Building a superpotential for the field of a Gaussian charge, one function at a time

In the continuum in three dimensions, H = −½∇² + V(r) in atomic units, with V(r) = −erf(0.1r)/r. Bound the lowest level E with ℓ = 2 and with ℓ = 4 by factorizing H. Errors are relative to the binding energy.

Bounds are rounded outwards (lower ones down, upper ones up). Errors come from the printed numbers, unless stated otherwise.

For ℓ = 2 and any φ(r), let A = d/dr − 3/r + φ. On reduced radial functions H = ½A†A + L, where L = V + ½(φ′ + 6φ/r − φ²), so E ≥ inf L (Barta), as A†A ≥ 0. If the solution of Au = 0 has a finite norm and energy, it gives the upper bound ⟨L⟩. Maximizing inf L is a convex problem. Of 27 candidate terms, each step adds the one that does best and can be rounded and proved in interval arithmetic, with near ties going to the shorter formula. A few of the others, picked by rank, are compared with it, using unrounded and uncertified optima. The tables give each step's bounds, L at a few radii, and the time to round and prove the lower bound. Errors are measured from the middle of the node count's interval.

1. Alone, r/√(100 + r²) leaves an error of 3.1%. Using r/(400 + r²) instead would make it 1.1 times as large, and using r e^(−0.05r) instead would make it 1.3 times as large. With φ = 0.27r/√(100 + r²), L = −erf(0.1r)/r + 0.945/√(100 + r²) − 0.03645r²/(100 + r²) − 0.135r²/(100 + r²)^(3/2) ≥ −0.0425, tightest at r ≈ 14. Here u = r³ exp(−0.27√(100 + r²)).
2. Adding r e^(−0.01r²) removes 92% of the error. That gain would be 49% as large with r/√(25 + r²), under 1% with 1/√r and under 1% with a constant. With φ = 0.2745r/√(100 + r²) − 0.0054r e^(−0.01r²), L = −erf(0.1r)/r − 0.0189e^(−0.01r²) + 0.000054r²e^(−0.01r²) − 0.00001458r²e^(−0.02r²) + 0.96075/√(100 + r²) + 0.0014823r²e^(−0.01r²)/√(100 + r²) − 0.037675125r²/(100 + r²) − 0.13725r²/(100 + r²)^(3/2) ≥ −0.041334, tightest at r ≈ 10 and 19. Here u = r³ exp(−0.2745√(100 + r²) − 0.27e^(−0.01r²)).
3. Adding r/√(25 + r²) removes 39% of the error. That gain would be 89% as large with r/(25 + r²), under 1% with 1/√r and under 1% with a constant. With φ = 0.303r/√(100 + r²) − 0.0045r e^(−0.01r²) − 0.0267r/√(25 + r²), φ′ = 30.3/(100 + r²)^(3/2) + 0.00009(r² − 50)e^(−0.01r²) − 0.6675/(25 + r²)^(3/2) and L ≥ −0.041296, tightest at r ≈ 11 and 18.
4. Adding e^(−0.2r) removes 84% of the error. That gain would be 97% as large with a constant. With φ = 0.3817r/√(100 + r²) − 0.00303r e^(−0.01r²) − 0.09956r/√(25 + r²) + 0.02781e^(−0.2r), φ′ = 38.17/(100 + r²)^(3/2) + 0.0000606(r² − 50)e^(−0.01r²) − 2.489/(25 + r²)^(3/2) − 0.005562e^(−0.2r) and L ≥ −0.0412466, tightest at r ≈ 5.6, 12, 19 and 41.
5. Adding r e^(−0.04r²) removes 43% of the error. That gain would be 40% as large with r/(25 + r²). With φ = 0.3817r/√(100 + r²) − 0.00276r e^(−0.01r²) − 0.09958r/√(25 + r²) + 0.01834e^(−0.2r) + 0.0011r e^(−0.04r²), φ′ = 38.17/(100 + r²)^(3/2) + 0.0000552(r² − 50)e^(−0.01r²) − 2.4895/(25 + r²)^(3/2) − 0.003668e^(−0.2r) + 0.000044(25 − 2r²)e^(−0.04r²) and L ≥ −0.0412426, tightest at r ≈ 11 and 17.

A validated node count gives −0.0412372946 < E < −0.0412372944.
step | lower | error | upper | error | L(6) | L(11) | L(15) | L(21) | L(30) | time
1 | −0.0425 | 3.1% | −0.041180 | 0.14% | −0.0323 | −0.0414 | −0.0424 | −0.0413 | −0.0401 | 10 ms
2 | −0.041334 | 0.23% | −0.04123664 | 0.0016% | −0.040240 | −0.041321 | −0.041266 | −0.041292 | −0.040756 | 40 ms
3 | −0.041296 | 0.14% | −0.04123694 | 0.00086% | −0.040750 | −0.041290 | −0.041269 | −0.041254 | −0.040837 | 60 ms
4 | −0.0412466 | 0.023% | −0.041237283 | 0.000028% | −0.0412401 | −0.0412448 | −0.0412388 | −0.0412438 | −0.0412192 | 0.2 s
5 | −0.0412426 | 0.013% | −0.0412372891 | 0.000013% | −0.0412408 | −0.0412425 | −0.0412415 | −0.0412327 | −0.0412103 | 0.2 s

Refitting without one term multiplies the final unrounded error by 44 (r/√(100 + r²)), 32 (r e^(−0.01r²)), 13 (r/√(25 + r²)), 5.2 (e^(−0.2r)) and 1.7 (r e^(−0.04r²)). At step 4 the dual optimum (uncertified), the lowest-energy distribution that these terms can't rule out, puts probabilities 0.0307, 0.4784, 0.4672 and 0.0237 at r ≈ 5.599, 11.55, 19.47 and 41.61. Its ⟨r⟩ ≈ 15.8 and ⟨V⟩ ≈ −0.0647 compare with the true 15.6 and −0.0647.

For ℓ = 4, L = V + ½(φ′ + 10φ/r − φ²).

1. Alone, a constant leaves an error of 1.7%. Using r/√(100 + r²) instead would make it 3.1 times as large, and using 1/(100 + r) instead would make it 3.6 times as large. With φ = 0.2, L = 1/r − 0.02 − erf(0.1r)/r ≥ −0.02, tightest at r = ∞. Here u = r⁵ exp(−0.2r).
2. Adding e^(−0.1r) removes 43% of the error. That gain would be 99% as large with r e^(−0.0004r²). With φ = 0.1989 − 0.05e^(−0.1r), L = 0.9945/r − 0.019780605 − erf(0.1r)/r − 0.25e^(−0.1r)/r + 0.012445e^(−0.1r) − 0.00125e^(−0.2r) ≥ −0.01986, tightest at r ≈ 21 and 64. Here u = r⁵ exp(−0.1989r − 0.5e^(−0.1r)).
3. Adding r e^(−0.01r²) removes 86% of the error. That gain would be 78% as large with r e^(−0.1r). With φ = 0.19753 − 0.06e^(−0.1r) − 0.00646r e^(−0.01r²), L = 0.98765/r − 0.01950905045 − erf(0.1r)/r − 0.03553e^(−0.01r²) + 0.0012760438r e^(−0.01r²) + 0.0000646r²e^(−0.01r²) − 0.3e^(−0.1r)/r + 0.0148518e^(−0.1r) − 0.0000208658r²e^(−0.02r²) − 0.0003876r e^(−0.01r(10 + r)) − 0.0018e^(−0.2r) ≥ −0.019698, tightest at r ≈ 15, 24 and 51.

A validated node count gives −0.019672110 < E < −0.019672109.
step | lower | error | upper | error | L(10) | L(20) | L(28) | L(37) | L(50) | time
1 | −0.02 | 1.7% | −0.019589 | 0.42% | −0.00427 | −0.01977 | −0.02000 | −0.02000 | −0.02000 | 4 ms
2 | −0.01986 | 0.96% | −0.019652 | 0.10% | −0.00939 | −0.01985 | −0.01977 | −0.01979 | −0.01984 | 20 ms
3 | −0.019698 | 0.13% | −0.01967155 | 0.0028% | −0.01764 | −0.019678 | −0.019683 | −0.019677 | −0.019696 | 50 ms

At step 3 the dual optimum (uncertified), the lowest-energy distribution that these terms can't rule out, puts probabilities 0.081, 0.683 and 0.236 at r ≈ 14.4, 24.3 and 51.1. Its ⟨r⟩ ≈ 29.8 and ⟨V⟩ ≈ −0.0381 compare with the true 28.5 and −0.0380.

These factorizations alone put the excitation energy between 0.021539 and 0.021572.